A one-dimensional cluster A₃B₃ with contact forces

The real line holds three bosons A of mass 9 and three bosons B of mass 1. H = Σpᵢ²/2mᵢ + Σgᵢⱼδ(xᵢ − xⱼ) over 15 pairs (ħ = 1), where g(AA) = −3, g(AB) = −1 and g(BB) = 2. Is A₃B₃ stable, and where is the bottom E of its spectrum?

Decimal bounds, including those on the margin of stability, are rounded outwards (lower ones down, upper ones up). Percentages come from the printed bounds.

A pair of reduced mass μ has the cusp exp(−κ|x|), with κ = −μg: κ(AA) = 3 × 9/2 = 27/2, κ(AB) = 1 × 9/10 = 9/10 and κ(BB) = −2 × 1/2 = −1. So A₂ is bound at −½ × 27/2 × 3 = −81/4 and AB is bound at −½ × 9/10 × 1 = −9/20.

Hall–Post: the internal kinetic energy is the sum of the pairs' relative ones with weights (mᵢ + mⱼ)/30, and each weight divides that pair's energy. Dropping the BB repulsion leaves E ≥ −3 × (81/4)/(3/5) − 9 × (9/20)/(1/3) = −567/5 = −113.4000.

Barta: E is at least the least Hψ/ψ of any positive ψ. The product ψ of the 15 cusps cancels every δ, and decays in each gap at the rate a = Σκ of the pairs spanning it. With vᵢ = −∂ᵢ ln ψ/mᵢ, the ten orderings up to reflection have
ordering | a | v | Hψ/ψ = −Σ½mv² | probability
AAABBB | 297/10, 162/5, 81/10, 17/5, 7/10 | −33/10, −3/10, 27/10, 47/10, 27/10, 7/10 | −1943/20 | 0.0608
AABABB | 297/10, 162/5, 59/2, 17/5, 7/10 | −33/10, −3/10, 29/10, 29/10, 27/10, 7/10 | −1907/20 | 0.0167
AABBAB | 297/10, 162/5, 59/2, 143/5, 7/10 | −33/10, −3/10, 29/10, 9/10, 31/10, 7/10 | −9751/100 | 0.0020
AABBBA | 297/10, 162/5, 59/2, 143/5, 297/10 | −33/10, −3/10, 29/10, 9/10, −11/10, 33/10 | −10363/100 | under 0.0001
ABAABB | 297/10, 143/5, 59/2, 17/5, 7/10 | −33/10, 11/10, −1/10, 29/10, 27/10, 7/10 | −9139/100 | 0.0189
ABABAB | 297/10, 143/5, 59/2, 143/5, 7/10 | −33/10, 11/10, −1/10, 9/10, 31/10, 7/10 | −1871/20 | 0.0022
ABABBA | 297/10, 143/5, 59/2, 143/5, 297/10 | −33/10, 11/10, −1/10, 9/10, −11/10, 33/10 | −9967/100 | 0.0001
ABBAAB | 297/10, 143/5, 59/2, 143/5, 7/10 | −33/10, 11/10, −9/10, 1/10, 31/10, 7/10 | −1871/20 | 0.0022
BAAABB | 7/10, 143/5, 59/2, 17/5, 7/10 | −7/10, −31/10, −1/10, 29/10, 27/10, 7/10 | −8527/100 | 0.8018
BAABAB | 7/10, 143/5, 59/2, 143/5, 7/10 | −7/10, −31/10, −1/10, 9/10, 31/10, 7/10 | −8743/100 | 0.0953
The least value, in AABBBA, proves E ≥ −10363/100 = −103.6300. The probabilities go as 1/Πa, and averaging with their unrounded values gives E ≤ −86.5444.

The v need not be a gradient. Squaring ∂ᵢ + mᵢvᵢ proves E ≥ −max Σ½mv² whenever the separation speeds of two neighbours, before and after their exchange, add up to at least −2g: 6 for AA, 2 for AB and −4 for BB. The optimum rounds to this, with v reversed and negated in mirror images.
ordering | v | Σ½mv²
AAABBB | −3.17, −0.17, 2.83, 3.34, 1.34, 0 | 87.86575
AABABB | −3.18, −0.18, 1.45, 2.94, 2.17, 0.17 | 87.96795
AABBAB | −3.17, −0.17, 2.2, 0.2, 2.97, 0.9 | 87.88915
AABBBA | −3.12, −0.12, 2.87, 0.87, −1.13, 2.94 | 87.90115
ABAABB | −3.18, −0.4, −0.03, 2.97, 2.22, 0.22 | 87.7723
ABABAB | −3.18, 0.32, −0.05, 0.31, 3.06, 0.96 | 88.2133
ABABBA | −3.13, 0.95, −0.04, 0.96, −1.04, 3.06 | 87.6823
ABBAAB | −3.11, 0.43, −1.57, 0.07, 3.07, 0.99 | 87.7735
BAAABB | −2.27, −3.05, −0.05, 2.95, 2.8, 0.8 | 87.8502
BAABAB | −1.58, −3.08, −0.08, 0.92, 3.07, 1.53 | 87.9715
In BAAABB, for instance, BA has −0.78 + 2.78 = 2 with ABAABB, AA has 2 × 3 = 6, AB has −0.15 + 2.15 = 2 with BAABAB and BB has 2 × (−2) = −4. Hence E ≥ −88.2133.

For an upper bound, let the rate in a gap depend freely on the two groups that it separates: a = 29.1 for A–A₂B₃, 1.3 for B–A₃B₂, 31.7 for A₂–AB₃, 29.1 for AB–A₂B₂, 3.8 for B₂–A₃B, 7.3 for A₃–B₃ and 30 for A₂B–AB₂.
ordering | probability, rounded to sum to 1 | v | Σ½mv² | contacts Σga
AAABBB | 0.1202 | −97/30, −13/45, 122/45, 3.5, 2.5, 1.3 | 90.59 | −87.3 − 95.1 − 7.3 + 7.6 + 2.6 = −179.5
AABABB | 0.0292 | −97/30, −13/45, 1.7, 131/45, 2.5, 1.3 | 90.97 | −87.3 − 31.7 − 30 − 3.8 + 2.6 = −150.2
AABBAB | 0.0038 | −97/30, −13/45, 1.7, 0.9, 139/45, 1.3 | 93.05 | −87.3 − 31.7 + 60 − 29.1 − 1.3 = −89.4
AABBBA | 0.0002 | −97/30, −13/45, 1.7, 0.9, 0, 97/30 | 96.32 | −87.3 − 31.7 + 60 + 58.2 − 29.1 = −29.9
ABAABB | 0.0318 | −97/30, 0, −0.1, 131/45, 2.5, 1.3 | 89.20 | −29.1 − 29.1 − 90 − 3.8 + 2.6 = −149.4
ABABAB | 0.0042 | −97/30, 0, −0.1, 0.9, 139/45, 1.3 | 91.28 | −29.1 − 29.1 − 30 − 29.1 − 1.3 = −118.6
ABABBA | 0.0002 | −97/30, 0, −0.1, 0.9, 0, 97/30 | 94.54 | −29.1 − 29.1 − 30 + 58.2 − 29.1 = −59.1
ABBAAB | 0.0042 | −97/30, 0, −0.9, 0.1, 139/45, 1.3 | 91.28 | −29.1 + 58.2 − 30 − 87.3 − 1.3 = −89.5
BAAABB | 0.7131 | −1.3, −139/45, −0.1, 131/45, 2.5, 1.3 | 85.93 | −1.3 − 87.3 − 90 − 3.8 + 2.6 = −179.8
BAABAB | 0.0931 | −1.3, −139/45, −0.1, 0.9, 139/45, 1.3 | 88.01 | −1.3 − 87.3 − 30 − 29.1 − 1.3 = −149
The unrounded entries give E ≤ −87.0270, and sums of 3, 8 and 24 such functions, which lack in–out correlation between identical particles, give −87.0425, −87.0578 and −87.0714 (1.3 s).

Against E ≤ −87.0714, relative gaps are 30% for Hall–Post, 19% for Barta and 0.91% for the unrounded v, whose bound is −87.8656 (40 ms). Dropping the BB repulsion lowers that to −92.933. Uncertified, the optimum's multipliers (and the trial state) give probability 0.565 (0.708) to BAAABB, 0.265 (0.125) to AAABBB and 0.070 (0.095) to BAABAB, the trial state's three likeliest orderings, while ⟨δ⟩ is 18.07 (18.07) for AA, 1.68 (1.68) for AB and 0.35 (0.60) for BB.

The same bound on the fragments gives thresholds of at least −86.9289 for B + A₃B₂, at least −84.9742 for B₂ + A₃B, −81 for A₃ + B₃, at least −23.1823 for AB + A₂B₂, at least −23.0958 for A + A₂B₃, at least −22.6696 for A₂B + AB₂ and at least −20.9985 for A₂ + AB₃. So A₃B₃ is stable, by at least 0.1425, or about 0.16% of |E|.